21 + 7 unequal charges on the sphere S² with the logarithmic repulsion −ln r

28 classical particles lie on the unit sphere in ℝ³: 21 of kind A with charge q = 1 and 7 of kind B with charge q = 10. A pair at chord distance r has the energy qq′ times −ln r. Enclose the lowest total energy E₀.

Bounds are rounded outwards (lower ones down, upper ones up). Unless stated otherwise, gaps come from the printed bounds, and shares of the gap are rounded so that they add up.

With t = x·y = 1 − r²/2, two unit charges have f(t) = −½ ln(2 − 2t). The zonal polynomials of S² are P₁ = t, P₂ = (3t² − 1)/2, P₃ = (5t³ − 3t)/2, P₄ = (35t⁴ − 30t² + 3)/8, … By the addition theorem, Σ_ij z_i z_j P_k(t_ij) ≥ 0 for any weights z.

First take z = q. Then any h = Σ c_k P_k ≤ f with c₁, c₂, … ≥ 0 gives E₀ ≥ [8281c₀ − 721h(1)]/2, as Σq = 91 and Σq² = 721. That is the Delsarte–Yudin problem for M = 1183/103 ≈ 11.485 equal particles. If their low multipoles vanished, a particle's partners would have Σ t^j = M⟨t^j⟩ − 1, with the uniform average ⟨t^j⟩, that is −1, 2.8285, −1, 1.2971, −1, … The best h of degree m touches f at the nodes t of their Gauss or Radau rule, with weights w, and proves 360.5 Σ w f. The table uses the unrounded t and w.
m | t (w) | f(t) | lower bound
1 | −0.095 (10.49) | −0.3921 | −1483
2 | −1 (2.53), 0.193 (7.95) | −0.6931, −0.2395 | −1319.6
3 | −0.646 (4.85), 0.378 (5.63) | −0.5956, −0.1089 | −1262.8
4 | −1 (0.91), −0.466 (4.69), 0.429 (4.89) | −0.6931, −0.5380, −0.06653 | −1253.8

A single h touches f at the same t for all pairs, whatever their charges. Instead give pairs of the kinds a and b their own h_ab = c_ab + Σ G_k[a, b] P_k ≤ f. If the matrices G_k are positive semidefinite, each multipole term T_k = ½ Σ_ij q_i q_j G_k[a_i, a_j] P_k(t_ij) is nonnegative, and E is a constant plus Σ_pairs qq′(f − h_ab) + Σ T_k. A certificate of degree 4, checked in interval arithmetic, is
h_AA = −0.23465 + 0.6891 P₁ + 0.322 P₂ + 0.1902 P₃ + 0.0987 P₄
h_AB = −0.2351 + 0.6384 P₁ + 0.2528 P₂ + 0.1014 P₃ + 0.0288 P₄
h_BB = −0.25206 + 0.5915 P₁ + 0.1985 P₂ + 0.0574 P₃ + 0.0085 P₄
The G_k pass an exact positivity test, with determinants 4.8×10⁻⁵, 9.2×10⁻⁶, 0.00064, 9.5×10⁻⁶. The constant is qq′c_ab for each pair, less ½q² Σ_k G_k[a, a] for each particle:
E₀ ≥ 210 × (−0.23465) + 1470 × (−0.2351) + 2100 × (−0.25206) − 10.5 × 1.3 − 350 × 0.8559 = −1237.4145.

Semidefinite programs give the best certificates. The middle columns are the dual optimum's nearest shell with at least 0.05 partners, as t (partners), and are uncertified.
degree | A around A | A around B | B around B | lower bound | seconds
1 | 0.067 (20) | −0.037 (21) | −0.152 (6) | −1479 | 0.07
2 | 0.422 (17.03) | 0.275 (15.14) | 0.1 (4.71) | −1313.1 | 0.1
4 | 0.779 (11.2) | 0.527 (7.94) | 0.259 (3.62) | −1237.3 | 0.2
6 | 0.856 (7.26) | 0.571 (7.51) | 0.247 (3.63) | −1229.79 | 0.3
9 | 0.905 (4.58) | 0.632 (5.7) | 0.256 (3.48) | −1224.67 | 0.4
15 | 0.922 (2.6) | 0.658 (6.02) | 0.253 (2.94) | −1223.640 | 0.8
24 | 0.922 (2.49) | 0.658 (6.2) | 0.254 (2.82) | −1223.632 | 1.5

The best of 800 numerical descents (point group C1) has its nearest pairs in these ranges (up to four in a row).
pairs | t (partners) | energy of all such pairs
A around A | 0.94 to 0.62 (3.9), 0.54 to 0.33 (1.43), 0.25 to −1 (14.67) | −45.559
A around B | 0.7 to 0.53 (6.57), 0.42 to 0.2 (3.29), 0.13 to 0.1 (0.57), 0.02 to −0.04 (1) | −363.965
B around B | 0.27 to 0.22 (2.57), 0.001 to −0.08 (1.14), −0.38 (0.29), −0.47 (0.29) | −813.817
So −1223.632 ≤ E₀ ≤ −1223.341. Relative to the correlation energy (the 493.2 saved over random positions), the gap is 6.2% with a single h of degree 4, and with matrices 52% at degree 1, 18% at 2, 2.8% at 4, 1.3% at 6, 0.27% at 9, 0.061% at 15 and 0.059% at 24.

From unrounded values, the last gap comes from f − h on AB pairs (24%), T₈ (9%), f − h on AA pairs (9%), T₁₄ (7%) and other terms, each no larger (51% in all). In the degree-24 certificate, the top eigenvectors of G₁, G₂, …, times the charges, weight a B 9, 7.19, 4.87, 2.45, 0.33, −1.16, −1.85, −1.72 times as much as an A, against the charge ratio 10.